Proving the ground-state spin of a six-site cluster with nine bonds as a site energy varies

The six sites have one orbital each, and the nine bonds are 1–2–3–4–5–6, 2–4, 2–6, 3–5 and 4–6. The Hamiltonian is H = −t Σ hᵢⱼ + U Σ nᵢ↑nᵢ↓, where hᵢⱼ = Σσ (c†ᵢσ cⱼσ + h.c.) hops along a bond. Here t = −1 and U = 8, so energies are in units of |t|.

Let H(λ) be this Hamiltonian with the energy of site 5 lowered by λ. E(S) is the finite model's lowest energy with six electrons and total spin S. Which spin is lowest at each point of 1.5 ≤ λ ≤ 5?

Lower bounds are rounded down, intervals where the spin is proved are rounded inwards, and those that contain a crossing outwards. Percentages come from the printed intervals.

Values on a grid prove nothing in between, but each E is a minimum of functions linear in λ, and so is concave. It therefore lies above the chord through any two lower bounds, between their points, and below the straight line ⟨H(λ)⟩ of any one trial state, whose slope is that state's occupation of the shifted sites, with a minus sign. The lower bounds below come from verified Cholesky factorizations (the numbers of multiplets are 175 for S = 0 and 189 for S = 1; 0.1 s in all), and the lines from the lowest state at each point, rounded upwards.

λ | E(0) ≥ | line above E(0) | E(1) ≥ | line above E(1) | other spins ≥
1.5 | −3.6836 | −2.1708 − 1.0084λ | −3.5832 | −1.9935 − 1.0597λ | −2.9756
3 | −5.2164 | −2.1044 − 1.0373λ | −5.2129 | −1.8577 − 1.1183λ | −4.5937
3.5 | −5.7383 | −2.0608 − 1.0507λ | −5.7789 | −1.7644 − 1.1469λ | −5.1649
5 | −7.4729 | −0.8698 − 1.3205λ | −7.5919 | −1.1572 − 1.2869λ | −7.0422

The lines above E(1) from λ = 3.5 and 5 meet at λ ≈ 4.33714, at a height of −6.7387. The nearest rival chord, under E(0), is at −6.7064 there and clears both ends too, so S = 1 on that whole interval. Between λ = 3 and 3.5, the chord under E(1) minus the line −2.1044 − 1.0373λ above E(0) goes from 0.0034 to −0.04395, which gives S = 0 from 3 up to 3.035. Between λ = 3.5 and 3, the chord under E(0) minus the line −1.7644 − 1.1469λ above E(1) goes from 0.04025 to −0.0113, which gives S = 1 from 3.5 down to 3.110. The points were chosen one at a time, each near the middle of a long stretch that was still open. Using every interval's chords and the lines from its two ends, they decide this much:

point added | proved | share of the range left open
1.5 and 5 | S = 0 on (1.5, 2.23); S = 1 on (4.42, 5) | 63%
3 | S = 0 on (1.5, 3.02); S = 1 on (4.26, 5) | 35%
3.5 | S = 0 on (1.5, 3.035); S = 1 on (3.052, 5) | 0.49%

The singlet and the triplet cross somewhere in 3.035 ≤ λ ≤ 3.052. At λ = 3 their lines' slopes are −1.0373 and −1.1183, so raising λ favours the triplet.